Proving the ground-state spin of a seven-site cluster with 11 bonds as a site energy varies

The seven sites have one orbital each, and the 11 bonds are 1–2–3–4–5, 1–4, 1–5, 2–4, 2–5, 3–5, 3–6 and 3–7. The Hamiltonian is H = −t Σ hᵢⱼ + U Σ nᵢ↑nᵢ↓, where hᵢⱼ = Σσ (c†ᵢσ cⱼσ + h.c.) hops along a bond. Here t = −1 and U = 4, so energies are in units of |t|.

Let H(λ) be this Hamiltonian with the energy of site 1 lowered by λ. E(S) is the finite model's lowest energy with five electrons and total spin S. Which spin is lowest at each point of 1.5 ≤ λ ≤ 6?

Lower bounds are rounded down, intervals where the spin is proved are rounded inwards, and those that contain a crossing outwards. Percentages come from the printed intervals.

Values on a grid prove nothing in between, but each E is a minimum of functions linear in λ, and so is concave. It therefore lies above the chord through any two lower bounds, between their points, and below the straight line ⟨H(λ)⟩ of any one trial state, whose slope is that state's occupation of the shifted sites, with a minus sign. The lower bounds below come from verified Cholesky factorizations (the numbers of multiplets are 490 for S = 1/2 and 224 for S = 3/2; 0.8 s in all), and the lines from the lowest state at each point, rounded upwards.

λ | E(1/2) ≥ | line above E(1/2) | E(3/2) ≥ | line above E(3/2) | other spins ≥
1.5 | −6.7602 | −5.2397 − 1.0135λ | −6.8417 | −5.5069 − 0.8898λ | −5.9931
2.2 | −7.4866 | −5.1428 − 1.0653λ | −7.4862 | −5.3878 − 0.9537λ | −6.6052
3 | −8.3742 | −4.8854 − 1.1628λ | −8.2934 | −5.0435 − 1.0832λ | −7.3296
4 | −9.6350 | −4.138 − 1.3742λ | −9.5479 | −3.7505 − 1.4493λ | −8.2596
4.6 | −10.5039 | −3.5129 − 1.5197λ | −10.4746 | −3.0041 − 1.6239λ | −8.8266
4.85 | −10.8907 | −3.257 − 1.5739λ | −10.8869 | −2.7743 − 1.6726λ | −9.0643
5 | −11.1291 | −3.1106 − 1.6036λ | −11.1397 | −2.6541 − 1.697λ | −9.2074
6 | −12.8126 | −2.3168 − 1.7492λ | −12.8967 | −2.0704 − 1.8043λ | −10.1669

The lines above E(3/2) from λ = 5 and 6 meet at λ ≈ 5.4399, at a height of −11.8856. The nearest rival chord, under E(1/2), is at −11.8697 there and clears both ends too, so S = 3/2 on that whole interval. Between λ = 1.5 and 2.2, the chord under E(1/2) minus the line −5.5069 − 0.8898λ above E(3/2) goes from 0.0814 to −0.02214, which gives S = 3/2 from 1.5 up to 2.050. Between λ = 4.85 and 5, the chord under E(3/2) minus the line −3.257 − 1.5739λ above E(1/2) goes from 0.003515 to −0.0132, which gives S = 1/2 from 4.85 up to 4.881. The points were chosen one at a time, each near the middle of a long stretch that was still open. Using every interval's chords and the lines from its two ends, they decide this much:

point added | proved | share of the range left open
1.5 and 6 | S = 3/2 on (1.5, 1.67) and (5.82, 6) | 92%
4 | S = 3/2 on (1.5, 1.81) and (5.62, 6); S = 1/2 on (3.71, 4.28) | 72%
3 | S = 3/2 on (1.5, 1.93) and (5.62, 6); S = 1/2 on (2.59, 4.28) | 44%
5 | S = 3/2 on (1.5, 1.93) and (4.96, 6); S = 1/2 on (2.59, 4.39) | 27%
2.2 | S = 3/2 on (1.5, 2.19) and (4.96, 6); S = 1/2 on (2.2, 4.39) | 13%
4.6 | S = 3/2 on (1.5, 2.19) and (4.93, 6); S = 1/2 on (2.2, 4.81) | 2.9%
4.85 | S = 3/2 on (1.5, 2.192) and (4.902, 6); S = 1/2 on (2.199, 4.881) | 0.62%

The quartet and the doublet cross somewhere in 2.192 ≤ λ ≤ 2.199. At λ = 2.2 their lines' slopes are −0.9537 and −1.0653, so raising λ favours the doublet. The doublet and the quartet cross somewhere in 4.881 ≤ λ ≤ 4.902. At λ = 4.85 their lines' slopes are −1.5739 and −1.6726, so raising λ favours the quartet.